Moment hierarchy for the transverse-field Ising ferromagnet on the anisotropic honeycomb lattice, J = (−1, −0.5), h = 2

Spins 1/2 with Pauli matrices X, Y, Z sit on the infinite anisotropic honeycomb lattice. Its 2D cell has two sites (A1, A2), and A2(−1,0) is A2 shifted by (−1,0) cells. Each cell's three bonds form two symmetry classes:
class 1, J₁ = −1: A1–A2, A1–A2(−1,0) (making chains)
class 2, J₂ = −0.5: A1–A2(0,−1) (making dimers)
H = Σ J ZᵢZⱼ − h Σ Xᵢ counts each bond once, with h = 2. Bound the ground-state energy per site, e.

Bounds and proved ranges are rounded outwards (lower ends down, upper ends up). Gaps and percentages come from the printed numbers.

Let z₁, z₂ be the means of ⟨ZZ⟩ over each class and x that of ⟨X⟩ over the sites. Then e = −z₁ − 0.25 z₂ − 2x. Squares give a first bound. Products are symmetrized, so that anticommuting strings cancel, and a string outside H is bounded by ±1.
Call A1 site 0 and A2, A2(−1,0), A2(0,−1) sites 1 to 3, with T₁ = Z₀Z₁+Z₀Z₂, T₂ = Z₀Z₃ and T₃ = X₀. For V = −1.18 + 0.25 T₁ + 0.12 T₂ + T₃,
  0 ≤ V² = 1.3924 − 0.59 T₁ − 0.2832 T₂ − 2.36 T₃ + 0.0625 T₁² + 0.06 T₁T₂ + 0.5 T₁T₃ + 0.0144 T₂² + 0.24 T₂T₃ + T₃².
On average T₁ = 2z₁, T₂ = z₂, T₃ = x, T₁² ≤ 4, T₁T₂ ≤ 2, T₁T₃ = 0, T₂² = 1, T₂T₃ = 0 and T₃² = 1, so −1.18 z₁ − 0.2832 z₂ − 2.36 x ≥ −2.7768.
Multiplying by 50/59 gives e ≥ −2.35323 + R, with the remainder R = −0.01 z₂. Since z₂ ≤ 1, R ≥ −0.01. So e ≥ −2.3633.

Any state bounds e from above. These repeat a unit along the given cell vectors, perhaps with commuting or disjoint gates on top, so that interval arithmetic can evaluate them on the infinite lattice.
optimized unit | repeated by | e ≤
two unentangled spins | (1,0) (0,1) | −2.05 + 10⁻⁶
two spins with 3 commuting gates exp(−iθSᶻSᶻ), one a bond, in local axes | (1,0) (0,1) | −2.1312
one 16-site cluster | (3,−2) (1,2) | −2.1198
one 16-site cluster joined by one 4-site, one 3-site and one 2-site gate | (3,−2) (1,2) | −2.1370

The matrix ⟨P†Q⟩ over any list of operators is positive semidefinite in every state. A ground state averaged over symmetries keeps its energy, so entries can be equated under translations and 4 point operations, and many vanish or coincide by spin symmetries and time reversal. Optimizing over the remaining entries, or moments, is a semidefinite program, whose dual certificate is verified in interval arithmetic. The list is centred on A1, with 1 included, and reach is the sum of an operator's sites' distances from the centre, in bonds. For example, with A1, A2, A2(0,−1), A2(−1,0) as sites 0 to 3, the matrix's real part includes
P \ Q | Z₀ | Z₁ | Z₂ | Z₃ | iY₀
Z₀ | 1 | z₁ | z₂ | z₁ | x
Z₁ | z₁ | 1 | ⟨Z₁Z₂⟩ | ⟨Z₁Z₃⟩ | 0
Z₂ | z₂ | ⟨Z₁Z₂⟩ | 1 | ⟨Z₁Z₂⟩ | 0
Z₃ | z₁ | ⟨Z₁Z₃⟩ | ⟨Z₁Z₂⟩ | 1 | 0
iY₀ | x | 0 | 0 | 0 | 1

rung | operators added (how many) | moments | e ≥ | relative gap to −2.1370 | uncertified z₁, z₂, x | seconds
1 | X, Y, Z to reach 1 (12); H's own bond strings to reach 1 (3) | 16 | −2.2164 | 3.7% | 0.43, 0.39, 0.85 | <0.1
2 | X, Y, Z to reach 3 (57); H's own bond strings to reach 3 (9) | 119 | −2.1605 | 1.1% | 0.35, 0.25, 0.88 | <0.1
3 | other Pauli strings on bonds to reach 3 (72) | 473 | −2.1508 | 0.65% | 0.30, 0.20, 0.90 | 0.1
4 | products of spins two steps apart to reach 2 (81) | 1020 | −2.1501 | 0.61% | 0.30, 0.19, 0.90 | 0.5
5 | three-spin products to reach 2 (81) | 1266 | −2.1498 | 0.60% | 0.29, 0.19, 0.90 | 1
6 | X, Y, Z to reach 7 (255); H's own bond strings to reach 7 (36); three-spin products to reach 3 (243) | 6573 | −2.1469 | 0.46% | 0.28, 0.16, 0.92 | 76
Three-spin products live on connected triples.

Starting from rung 5's −2.1498, each group of operators is either dropped or extended by one shell, and the extensions' gains were used to choose rung 6:
operators | e ≥ if dropped | next reach (how many) | moments | e ≥ if extended
X, Y, Z | −2.1574 | 4 (93) | 1950 | −2.1480
H's own bond strings | −2.1498 | 5 (21) | 1517 | −2.1498
other Pauli strings on bonds | −2.1504 | 5 (168) | 2755 | −2.1495
products of spins two steps apart | −2.1500 | not run | – | –
three-spin products | −2.1501 | 3 (243) | 1929 | −2.1496
Dropping X, Y, Z costs most, 0.0076 or 59% of that rung's gap. Of the extensions that were run, that of X, Y, Z gains most, 0.0018 or 14% of that rung's gap. Adding other Pauli strings on bonds gained 0.0097 at first, but only 0.0006 of that is lost by dropping them now.

Rung 6 raises the −2.3633 worked out above to −2.1469, with a separate certificate that isn't printed. So −2.1469 ≤ e ≤ −2.1370, which is 0.0870 to 0.0969 below the unentangled state's −2.05. Quantum Monte Carlo on 968 sites at temperature 1/10 gives an uncertified −2.1457 ± 0.0005. Minimizing and maximizing a mean under rung 5 and e ≤ −2.1370 bounds it too.
symmetry-averaged mean | rung 6, uncertified | best trial state | proved range
z₁ | 0.276 | 0.257 | 0.193 to 0.413
z₂ | 0.161 | 0.089 | 0.043 to 0.348
x | 0.915 | 0.929 | 0.823 to 0.957
ZZ on A1–A1(1,0) (2 steps) | 0.121 | not run | 0.023 to 0.312
ZZ on A1–A1(0,1) (2 steps) | 0.081 | not run | −0.008 to 0.283
ZZ on A1–A2(1,−1) (3 steps) | 0.062 | not run | −0.040 to 0.283
ZZ on A1–A2(−1,1) (3 steps) | 0.062 | not run | not run
ZZ on A1–A1(1,1) (4 steps) | 0.036 | not run | not run

At other values of h, rung 5 and a state with commuting gates, its repeating unit and angles chosen afresh for each row, give these bounds, beside the rung's uncertified means:
h | e ≥ | e ≤ | relative gap | z₁ | z₂ | x | ZZ on A1–A1(1,0)
0.5 | −1.3004 | −1.3002 | 0.015% | 0.96 | 0.96 | 0.20 | 0.96
1 | −1.4571 | −1.4546 | 0.17% | 0.82 | 0.81 | 0.43 | 0.81
1.5 | −1.7385 | −1.7239 | 0.85% | 0.56 | 0.50 | 0.70 | 0.49
2.5 | −2.6157 | −2.6074 | 0.32% | 0.21 | 0.12 | 0.95 | 0.07
3 | −3.0953 | −3.0907 | 0.15% | 0.17 | 0.09 | 0.97 | 0.05
4 | −4.0709 | −4.0690 | 0.047% | 0.13 | 0.06 | 0.98 | 0.02